Weighted clusters for a compass–Heisenberg-type model on the rhombus-decorated honeycomb lattice, K = (1, 1, 1), J = 0.3

Spins 1/2 with Pauli matrices σ = (X, Y, Z) sit on the infinite honeycomb lattice with every bond replaced by two paths of two bonds. Its 2D cell has eight sites (A1, A2, B1 to B4, C1, C2), and B3(1,0) is B3 shifted by (1,0) cells. Each cell's twelve bonds form three symmetry classes:
class 1, K₁ = 1: x-bonds A1–B3, A2–B2; y-bonds A1–B4, A2–B1 (making three-site paths)
class 2, K₂ = 1: z-bonds A1–B1, A1–B2, A2–B3(1,0), A2–B4(1,0) (making three-site paths)
class 3, K₃ = 1: x-bonds A1–C1, A2–C2; y-bonds A1–C2(0,−1), A2–C1(0,1) (making squares)
H = Σ K σᵞᵢσᵞⱼ + J Σ σᵢ·σⱼ counts each bond once, with J = 0.3. Here γ is the bond's own axis. Bound the ground-state energy per site, e.

Bounds are rounded outwards (lower ones down, upper ones up). Unless stated otherwise, gaps and percentages come from the printed numbers.

Let k₁, k₂, k₃ be the means of ⟨σᵞσᵞ⟩ over each class and c₁, c₂, c₃ those of ⟨σ·σ⟩ over each class. Then e = 0.5 k₁ + 0.5 k₂ + 0.5 k₃ + 0.15 c₁ + 0.15 c₂ + 0.15 c₃. A symmetry that permutes the bonds' axes permutes X, Y and Z with them, by a rotation that includes time reversal if the permutation is odd. One bond is diagonal in Bell states, with levels −1.9, −0.7, 1.3, 1.3. Term by term, e ≥ −(3/2) × 1.9 = −2.8500.

Any state bounds e from above. These repeat a unit along the given cell vectors, perhaps with commuting or disjoint gates on top, so that interval arithmetic can evaluate them on the infinite lattice.
optimized unit | repeated by | e ≤
eight unentangled spins | (1,0) (0,1) | −1.0136
eight spins with 12 commuting gates exp(−iθSᶻSᶻ), one a bond, in local axes | (1,0) (0,1) | −1.2414
one 16-site cluster | (1,0) (1,−2) | −1.2164
one 16-site cluster joined by four 4-site gates | (1,0) (1,−2) | −1.2683

For Anderson's cluster bound, spread one cell's total couplings, 4 for k₁, 4 for k₂, 4 for k₃, 1.2 for c₁, 1.2 for c₂ and 1.2 for c₃, over the matching terms in a cluster, to make an operator W. Averaged over its symmetry copies, ⟨W⟩ = 8e in the ground state, so e ≥ λ/8 for its lowest eigenvalue λ. The weights can be tuned, and other terms added with weights that cancel over equivalent places, since neither changes that average. These are four of 34 clusters tried with tuned weights, each the best trade-off of bound and simplicity in its size range, except III, picked as a weaker contrast:
I, B1 with its two neighbours and three further sites: B1, A1, A2, B2, C2(0,−1), B3
II, A1 with its six neighbours and one further site: A1, B1, B2, A2, C1, C2(0,−1), B3, B4
III, a class-3 square with four of its eight neighbours and two further sites: A1, C1, A2(0,−1), C2(0,−1), B1, B2, B3(1,−1), B4(1,−1), A2, A1(1,−1)
IV, A1 with its six neighbours and four further sites: A1, C1, C2(0,−1), A2(0,−1), B1, B2, A2, B3, B4, B3(1,0), B4(1,0)

The table has certified lower bounds on e, with the number of free weights in brackets. The gap is from a row's best bound to the best trial state's energy, relative to that energy's magnitude, 1.2683.
cluster | sites | bonds by class | equal weights | tuned weights | added pair terms | added four-site terms | gap | seconds
I | 6 | 3+2+1 | −1.6156 | −1.5257 (6) | −1.5227 (14) | −1.5227 (24) | 20% | 0.2
II | 8 | 4+2+2 | −1.4093 | −1.3465 (2) | −1.3268 (6) | not run | 4.6% | 0.2
III | 10 | 4+4+4 | −1.5442 | none free | none free | not run | 22% | <0.1
IV | 11 | 4+4+4 | −1.4655 | −1.3302 (6) | −1.3001 (22) | not run | 2.5% | 3
On IV, tuned weights close 69% of the gap from −1.4655 and added pair terms 15%. The 8 sites of II beat the 10 of III by 0.2174.

Number the sites of IV from 1 to 11. Each row's terms share its weight evenly.
for | terms | equal weight | mean in a ground state of that W | tuned weight
k₁ | 1–8, 1–9 | 2 | −0.541 | 2.56
k₁ | 5–7, 6–7 | 2 | −0.395 | 1.44
k₂ | 1–5, 1–6 | 2 | −0.479 | 3.76
k₂ | 7–10, 7–11 | 2 | −0.786 | 0.24
k₃ | 1–2, 1–3 | 2 | −0.480 | 3.29
k₃ | 2–4, 3–4 | 2 | −0.684 | 0.71
c₁ | 1–8, 1–9 | 0.6 | −1.335 | 1.22
c₁ | 5–7, 6–7 | 0.6 | −1.526 | −0.02
c₂ | 1–5, 1–6 | 0.6 | −1.109 | 1.15
c₂ | 7–10, 7–11 | 0.6 | −1.322 | 0.05
c₃ | 1–2, 1–3 | 0.6 | −1.123 | 1.25
c₃ | 2–4, 3–4 | 0.6 | −1.909 | −0.05
Equal weights let k₂ be −0.786 on 7–10 but −0.479 on the equivalent 1–5. Tuning gives these two terms the weights 0.12 and 1.9, and both means become −0.528 in a mixture of the tuned W's lowest states. With these rounded weights, interval Cholesky factorization proves W ≥ −10.6416, so e ≥ −1.3302.

That optimum still tells apart operators that the lattice makes equivalent. Added terms equalize the sets (a), (b) and (c) in turn, each the best of up to four tried, using four of the 16 further free weights.
set | added terms | mean just before its turn | weight
(a) | Z₅Z₆ | 0.580 | 0.47
(a) | Z₈Z₉ | 0.231 | −0.55
(a) | Z₁₀Z₁₁ | 0.764 | 0.08
(b) | Z₁Z₂, Z₁Z₃ | −0.447 | −1.09
(b) | Z₂Z₄, Z₃Z₄ | −0.242 | 1.09
(c) | Z₅Z₉, Z₆Z₈ | 0.643 | 0.12
(c) | Z₅Z₁₁, Z₆Z₁₀ | 0.434 | −0.12
The twelve earlier weights are now 3.04, 0.96, 3.68, 0.32, 2.32, 1.68, 1.27, −0.07, 1.19, 0.01, 1.91, −0.71. With this rounding, W ≥ −10.4357, so e ≥ −1.3045, a gain of 0.0257. With unrounded weights, the three steps bring 38%, 55% and 7% of the gain. The table's −1.3001 comes from a separate certificate, with all 22 free weights tuned to seven decimals.

The best lower bound is the table's entry for IV with added pair terms, whose certificate isn't printed. So −1.3001 ≤ e ≤ −1.2683, which is 0.2547 to 0.2865 below the unentangled state's −1.0136. Diagonalizing 16 sites with periods (1,1) (1,−1) gives an uncertified −1.2822.
uncertified mean | optimum of cluster IV | best trial state | difference × coefficient in e
k₁ | −0.4797 | −0.4239 | 0.0279
k₂ | −0.4982 | −0.5340 | −0.0179
k₃ | −0.4738 | −0.4429 | 0.0155
c₁ | −1.3007 | −1.2938 | 0.0010
c₂ | −1.2603 | −1.2005 | 0.0090
c₃ | −1.2671 | −1.2922 | −0.0038
The last column adds up to 0.0317, which differs from cluster IV's gap of 0.0318 owing to rounding.

Retuning cluster IV, without added terms, at other values of J gives these bounds, beside some of its uncertified means:
J | e ≥ | c₁ | c₂ | c₃
−0.3 | −0.8699 | 0.48 | −0.01 | 0.51
−0.1 | −0.7986 | 0.15 | −0.01 | 0.25
0.1 | −0.9587 | −1.13 | −1.16 | −1.25
0.5 | −1.7158 | −1.27 | −1.30 | −1.32
0.7 | −2.1065 | −1.29 | −1.31 | −1.32
1.1 | −2.8953 | −1.30 | −1.33 | −1.33
Used as a trial state at another J, the original ground state has energy e + (0.5 c₁ + 0.5 c₂ + 0.5 c₃)(J − 0.3), which can't be below that row's bound. Since e ≤ −1.2683, J = 1.1 gives 0.5 c₁ + 0.5 c₂ + 0.5 c₃ ≥ (−2.8953 + 1.2683)/0.8 ≥ −2.034 and J = 0.1 gives 0.5 c₁ + 0.5 c₂ + 0.5 c₃ ≤ (−0.9587 + 1.2683)/(−0.2) ≤ −1.548.